Two-electron density-matrix bounds for the methyl anion (CH₃⁻), (8e, 7o)

The model geometry is C3v, with these bond lengths in Å: each C–H 1.14. Angle: H1–C–H2 100°. H is the Coulomb Hamiltonian of 8 electrons in the 7 natural orbitals of a ¹A′ CASSCF/cc-pVDZ solution, with 1 inner orbital (1 a′) kept full. This finite model is defined by its integrals in double precision, and its lower bounds say nothing about the continuum.

Orbitals (Cs labels; main atomic weights):
1 (a′): on C; C 2s 54%, C 2p 38%
2 (a′): σ(C–H); H 1s 46%, C 2p 41%
3 (a′): σ(C–H1); C 2p 48%, H1 1s 35%
4 (a″): σ(C–H2, C–H3); H2/H3 1s 52%, C 2p 48%
5 (a′): σ*(C–H1); C 2p 46%, H1 1s 29%, non-valence 10%
6 (a″): σ*(C–H2, C–H3); C 2p 46%, H2/H3 1s 44%, non-valence 10%
7 (a′): σ*(C–H); H 1s 46%, C 2s 28%

The determinant Φ with occupations |2222000⟩ lies at −39.4829 hartree. E is H's lowest singlet eigenvalue, in millihartree (mEh) from there, and −E will be called the correlation energy. How closely does each positivity condition bound E, and what does it forbid?

Energy bounds are rounded outwards (lower ones down, upper ones up). The gaps and percentages that follow come from the printed numbers, and are rounded down where marked ≥.

⟨H⟩ is linear in the one- and two-electron density matrices (the moments), so its minimum under conditions that every state obeys is a lower bound, here certified in interval arithmetic. The minimizing moments are called the optimum. With annihilators a, occupations n = a†a and their total N, ⟨B†B⟩ ≥ 0 for any linear combination B of monomials aa (D), a†a† (Q) or a†a (G). For aaa (T1) or a†aa (T2), the three-electron terms cancel in ⟨B†B + BB†⟩ ≥ 0. The moments are spin-invariant, and obey the sum rules ⟨X(N − 8)⟩ = ⟨XS_z⟩ = 0 for X = 1 or a†a. So the 8 electrons form 10 singlet and 18 triplet pairs, and the 6 holes 6 and 9. The 365 distinct moments fill blocks of these sizes.
operators | A′ | A″
D, Q, spin 0 | 18 | 10
D, Q, spin 1 | 11 | 10
G, spin 0 | 29 | 20
G, spin 1 | 29 | 20
T1, spin 1/2 | 60 | 52
T1, spin 3/2 | 15 | 20
T2, spin 1/2 | 185 | 158
T2, spin 3/2 | 75 | 72

H couples Φ by V = 137 mEh to a function with occupations |2112101⟩ that lies Δ = 1762 above it, so those two alone reach about Δ/2 − √(V² + Δ²/4) = −11. Full CI (260 ¹A′ functions) gives a state Ψ with the leading weights |2222000⟩ 0.964, |2112101⟩ 0.0058, |2121011⟩ 0.0058, |2202200⟩ 0.0049, |2220020⟩ 0.0049, |2211110⟩ 0.0042 and occupations 1.997, 1.979, 1.975, 1.975, 0.025, 0.025, 0.025. Ψ proves E ≤ −60.8068 and is numerically exact, so a lower bound's gap to that is its own slack. Among cheaper upper bounds, CISD (51 functions) gives −58.91, CISDT (134 functions) gives −59.24 and CISDTQ (222 functions) gives −60.774.

In the ladder, Pauli caps each spin orbital at one electron. An eigenvalue is the least value of a condition's mean square over B with coefficients of norm 1, and the last column has those below −10⁻⁵ of the next two conditions, at each optimum.
conditions | E ≥ | gap | gap over −E | seconds | eigenvalues
D | −3281 | 3220.1932 | 5296% | 0.03 | Q −2.0, G −6.3
D+Pauli | −2063 | 2002.1932 | 3293% | 0.03 | Q −1.0, G −3.7
DQ | −241.1 | 180.2932 | 297% | 0.05 | G −0.67, T1 −0.13
DG | −74.22 | 13.4132 | 22% | 0.07 | Q −0.028, T1 −0.018
DQG | −66.19 | 5.3832 | 8.9% | 0.09 | T1 −0.0030, T2 −0.0045
DQG+T1 | −62.744 | 1.9372 | 3.2% | 0.2 | T2 −0.0016
DQG+T2 | −60.9526 | 0.1458 | 0.24% | 1.1 | T1 −0.00001
DQG+T1+T2 | −60.9513 | 0.1445 | 0.24% | 1.3 | –

D alone lets orbital 2 [σ(C–H)] hold 2.38 electrons, and Pauli closes 38% of the D gap.

The D+Pauli optimum violates Q, for example on orbitals 2 [σ(C–H)], 3 [σ(C–H1)] and 5 [σ*(C–H1)]. Take B₁ = a†₂↑a†₃↑ and B₂ = a†₃↑a†₅↑.
rounded mean of | Ψ | D+Pauli
B₁†B₁ = (1−n₂↑)(1−n₃↑) = 1 − n₂↑ − n₃↑ + n₂↑n₃↑ | 0.000 | 0.249
B₂†B₂ = (1−n₃↑)(1−n₅↑) = 1 − n₃↑ − n₅↑ + n₃↑n₅↑ | 0.003 | −0.090
B₁†B₂ = (1 − n₃↑)a†₅↑a₂↑ | 0.000 | −0.462
The last column's −0.090 for B₂ is already impossible, and the cross term makes it worse. For B = B₁ + B₂, ⟨B†B⟩ = 0.249 − 0.090 − 2×0.462 = −0.765, against 0.003 in Ψ. In all, Q closes 91% of the D+Pauli gap. Imposing this 2×2 block alone gives E ≥ −2041, or 1.2% of the gain from Q. All of Q on these 3 orbitals gives E ≥ −1869, or 11% of that gain.

The DQ optimum violates G, for example on orbitals 2 [σ(C–H)], 3 [σ(C–H1)], 5 [σ*(C–H1)] and 7 [σ*(C–H)]. Take B₁ = a†₇↓a₂↓, B₂ = a†₅↑a₃↑ and B₃ = a†₂↑a₇↑.
rounded mean of | Ψ | DQ
B₁†B₁ = n₂↓(1−n₇↓) = n₂↓ − n₂↓n₇↓ | 0.985 | 0.951
B₂†B₂ = n₃↑(1−n₅↑) = n₃↑ − n₃↑n₅↑ | 0.985 | 0.949
B₃†B₃ = (1−n₂↑)n₇↑ = n₇↑ − n₂↑n₇↑ | 0.008 | 0.049
B₁†B₂ = a†₂↓a₇↓a†₅↑a₃↑ = −a†₂↓a†₅↑a₇↓a₃↑ | −0.003 | 0.000
B₁†B₃ = a†₂↓a₇↓a†₂↑a₇↑ = a†₂↑a†₂↓a₇↓a₇↑ | −0.061 | −0.231
B₂†B₃ = a†₃↑a₅↑a†₂↑a₇↑ = −a†₂↑a†₃↑a₇↑a₅↑ | 0.016 | 0.215
For B = B₁ − B₂ + 3B₃, the last column gives ⟨B†B⟩ = 0.951 + 0.949 + 9×0.049 − 2×0.000 − 6×0.231 − 6×0.215 = −0.335, against 1.586 in Ψ. In all, G closes 97% of the DQ gap. Imposing this 3×3 block alone gives E ≥ −224.9, or 9.3% of the gain from G. All of G on these 4 orbitals gives E ≥ −179.5, or 35% of that gain.

The DG optimum violates Q, for example on orbitals 1 [on C], 3 [σ(C–H1)] and 5 [σ*(C–H1)]. Take B₁ = a†₅↑a†₅↓, B₂ = a†₃↑a†₃↓ and B₃ = a†₁↑a†₁↓.
rounded mean of | Ψ | DG
B₁†B₁ = (1−n₅↑)(1−n₅↓) = 1 − n₅↑ − n₅↓ + n₅↑n₅↓ | 0.982 | 0.982
B₂†B₂ = (1−n₃↑)(1−n₃↓) = 1 − n₃↑ − n₃↓ + n₃↑n₃↓ | 0.007 | 0.005
B₃†B₃ = (1−n₁↑)(1−n₁↓) = 1 − n₁↑ − n₁↓ + n₁↑n₁↓ | 0.001 | 0.004
B₁†B₂ = a₅↓a₅↑a†₃↑a†₃↓ = a†₃↑a†₃↓a₅↓a₅↑ | −0.071 | −0.087
B₁†B₃ = a₅↓a₅↑a†₁↑a†₁↓ = a†₁↑a†₁↓a₅↓a₅↑ | −0.026 | −0.073
B₂†B₃ = a₃↓a₃↑a†₁↑a†₁↓ = a†₁↑a†₁↓a₃↓a₃↑ | 0.002 | −0.001
For B = B₁ + 4B₂ + 4B₃, the last column gives ⟨B†B⟩ = 0.982 + 16×0.005 + 16×0.004 − 8×0.087 − 8×0.073 − 32×0.001 = −0.186, against 0.398 in Ψ. In all, Q closes 60% of the DG gap. Imposing this 3×3 block alone gives E ≥ −73.45, or 9.6% of the gain from Q. All of Q on these 3 orbitals gives E ≥ −73.15, or 13% of that gain.

The DQG optimum violates T1, for example on orbitals 2 [σ(C–H)], 3 [σ(C–H1)], 4 [σ(C–H2, C–H3)] and 7 [σ*(C–H)]. Take B₁ = a₇↑a₄↓a₄↑, B₂ = a₇↑a₃↓a₃↑ and B₃ = a₇↑a₂↓a₂↑ (braces are anticommutators).
rounded mean of | Ψ | DQG
{B₁†, B₁} = n₄↑n₄↓n₇↑ + (1−n₄↑)(1−n₄↓)(1−n₇↑) = 1 − n₄↑ − n₄↓ − n₇↑ + n₄↑n₄↓ + n₄↑n₇↑ + n₄↓n₇↑ | 0.0131 | 0.0134
{B₂†, B₂} = n₃↑n₃↓n₇↑ + (1−n₃↑)(1−n₃↓)(1−n₇↑) | 0.0131 | 0.0134
{B₃†, B₃} = n₂↑n₂↓n₇↑ + (1−n₂↑)(1−n₂↓)(1−n₇↑) | 0.0031 | 0.0007
{B₁†, B₂} = [n₇↑ + (1−n₇↑)]a†₄↑a†₄↓a₃↓a₃↑ = a†₄↑a†₄↓a₃↓a₃↑ | 0.0022 | 0.0009
{B₁†, B₃} = [n₇↑ + (1−n₇↑)]a†₄↑a†₄↓a₂↓a₂↑ = a†₄↑a†₄↓a₂↓a₂↑ | 0.0031 | 0.0037
{B₂†, B₃} = [n₇↑ + (1−n₇↑)]a†₃↑a†₃↓a₂↓a₂↑ = a†₃↑a†₃↓a₂↓a₂↑ | 0.0031 | 0.0037
For B = B₁ + B₂ − 3B₃, the last column gives ⟨B†B + BB†⟩ = 0.0134 + 0.0134 + 9×0.0007 + 2×0.0009 − 6×0.0037 − 6×0.0037 = −0.0095, against 0.0213 in Ψ. In all, T1 closes 64% of the DQG gap. Imposing this 3×3 block alone gives E ≥ −66.15, or 1.2% of the gain from T1. All of T1 on these 4 orbitals gives E ≥ −66.11, or 2.3% of that gain.

The DQG optimum violates T2, for example on orbitals 2 [σ(C–H)], 3 [σ(C–H1)], 4 [σ(C–H2, C–H3)], 6 [σ*(C–H2, C–H3)] and 7 [σ*(C–H)]. Take B₁ = a†₄↓a₇↑a₄↑, B₂ = a†₂↓a₆↑a₄↑ and B₃ = a†₃↓a₆↑a₄↑.
rounded mean of | Ψ | DQG
{B₁†, B₁} = n₄↑(1−n₄↓)n₇↑ + (1−n₄↑)n₄↓(1−n₇↑) = n₄↓ − n₄↑n₄↓ + n₄↑n₇↑ − n₄↓n₇↑ | 0.0067 | 0.0055
{B₂†, B₂} = (1−n₂↓)n₄↑n₆↑ + n₂↓(1−n₄↑)(1−n₆↑) | 0.0025 | 0.0014
{B₃†, B₃} = (1−n₃↓)n₄↑n₆↑ + n₃↓(1−n₄↑)(1−n₆↑) | 0.0026 | 0.0008
{B₁†, B₂} = −[n₄↑ + (1−n₄↑)]a†₂↓a†₇↑a₆↑a₄↓ = −a†₂↓a†₇↑a₆↑a₄↓ | 0.0023 | 0.0023
{B₁†, B₃} = −[n₄↑ + (1−n₄↑)]a†₃↓a†₇↑a₆↑a₄↓ = −a†₃↓a†₇↑a₆↑a₄↓ | −0.0016 | −0.0014
{B₂†, B₃} = −[n₄↑n₆↑ − (1−n₄↑)(1−n₆↑)]a†₃↓a₂↓ = (1 − n₄↑ − n₆↑)a†₃↓a₂↓ | 0.0003 | 0.0008
For B = B₁ − 2B₂ + 2B₃, the last column gives ⟨B†B + BB†⟩ = 0.0055 + 4×0.0014 + 4×0.0008 − 4×0.0023 − 4×0.0014 − 8×0.0008 = −0.0069, against 0.0091 in Ψ. In all, T2 closes 97% of the DQG gap. Imposing this 3×3 block alone gains next to nothing. All of T2 on these 5 orbitals gives E ≥ −65.70, or 9.4% of the gain from T2.

The DQG+T1 optimum violates T2, for example on orbitals 2 [σ(C–H)], 5 [σ*(C–H1)], 6 [σ*(C–H2, C–H3)] and 7 [σ*(C–H)]. Take B₁ = a†₂↓a₇↑a₂↑, B₂ = a†₆↓a₇↑a₆↑ and B₃ = a†₅↓a₇↑a₅↑.
rounded mean of | Ψ | DQG+T1
{B₁†, B₁} = n₂↑(1−n₂↓)n₇↑ + (1−n₂↑)n₂↓(1−n₇↑) = n₂↓ − n₂↑n₂↓ + n₂↑n₇↑ − n₂↓n₇↑ | 0.00348 | 0.00333
{B₂†, B₂} = n₆↑(1−n₆↓)n₇↑ + (1−n₆↑)n₆↓(1−n₇↑) | 0.00292 | 0.00220
{B₃†, B₃} = n₅↑(1−n₅↓)n₇↑ + (1−n₅↑)n₅↓(1−n₇↑) | 0.00292 | 0.00220
{B₁†, B₂} = [n₇↑ + (1−n₇↑)]a†₂↑a†₆↓a₆↑a₂↓ = a†₂↑a†₆↓a₆↑a₂↓ | 0.00089 | 0.00112
{B₁†, B₃} = [n₇↑ + (1−n₇↑)]a†₂↑a†₅↓a₅↑a₂↓ = a†₂↑a†₅↓a₅↑a₂↓ | 0.00089 | 0.00112
{B₂†, B₃} = [n₇↑ + (1−n₇↑)]a†₅↓a†₆↑a₆↓a₅↑ = a†₅↓a†₆↑a₆↓a₅↑ | −0.00177 | −0.00195
For B = B₁ − 2B₂ − 2B₃, the last column gives ⟨B†B + BB†⟩ = 0.00333 + 4×0.00220 + 4×0.00220 − 4×0.00112 − 4×0.00112 − 8×0.00195 = −0.00363, against 0.00556 in Ψ. In all, T2 closes 93% of the DQG+T1 gap. Imposing this 3×3 block alone gives E ≥ −62.690, or 3.0% of the gain from T2. All of T2 on these 4 orbitals gives E ≥ −62.681, or 3.5% of that gain.

The optima's moments, here and above, are uncertified. In this selection, n with no arrow counts both spins, and S is an orbital's spin.
rounded mean of | Ψ | DQG+T1+T2 | DQG+T1 | DQG | DQ
n₁ | 1.997 | 1.997 | 1.995 | 1.993 | 1.996
n₂ | 1.979 | 1.979 | 1.977 | 1.976 | 1.902
n₃, n₄ | 1.975 | 1.975 | 1.974 | 1.973 | 1.901
n₅, n₆ | 0.025 | 0.025 | 0.027 | 0.029 | 0.101
n₇ | 0.025 | 0.025 | 0.025 | 0.026 | 0.099
a†₅↑a†₅↓a₃↓a₃↑ | −0.071 | −0.071 | −0.075 | −0.079 | −0.222
a†₇↑a†₇↓a₂↓a₂↑ | −0.061 | −0.061 | −0.065 | −0.074 | −0.231
a†₇↑a†₇↓a₃↓a₃↑ | −0.028 | −0.028 | −0.027 | −0.030 | −0.011
S₅·S₇ | −0.004 | −0.004 | −0.004 | −0.003 | 0.005
S₂·S₇ | −0.004 | −0.004 | −0.004 | −0.002 | 0.000

So −60.9513 ≤ E ≤ −60.8068. CISD provably holds at least 58.91/66.19 ≥ 89.0% of the correlation energy by DQG, and 58.91/60.9513 ≥ 96.6% by DQG+T1+T2.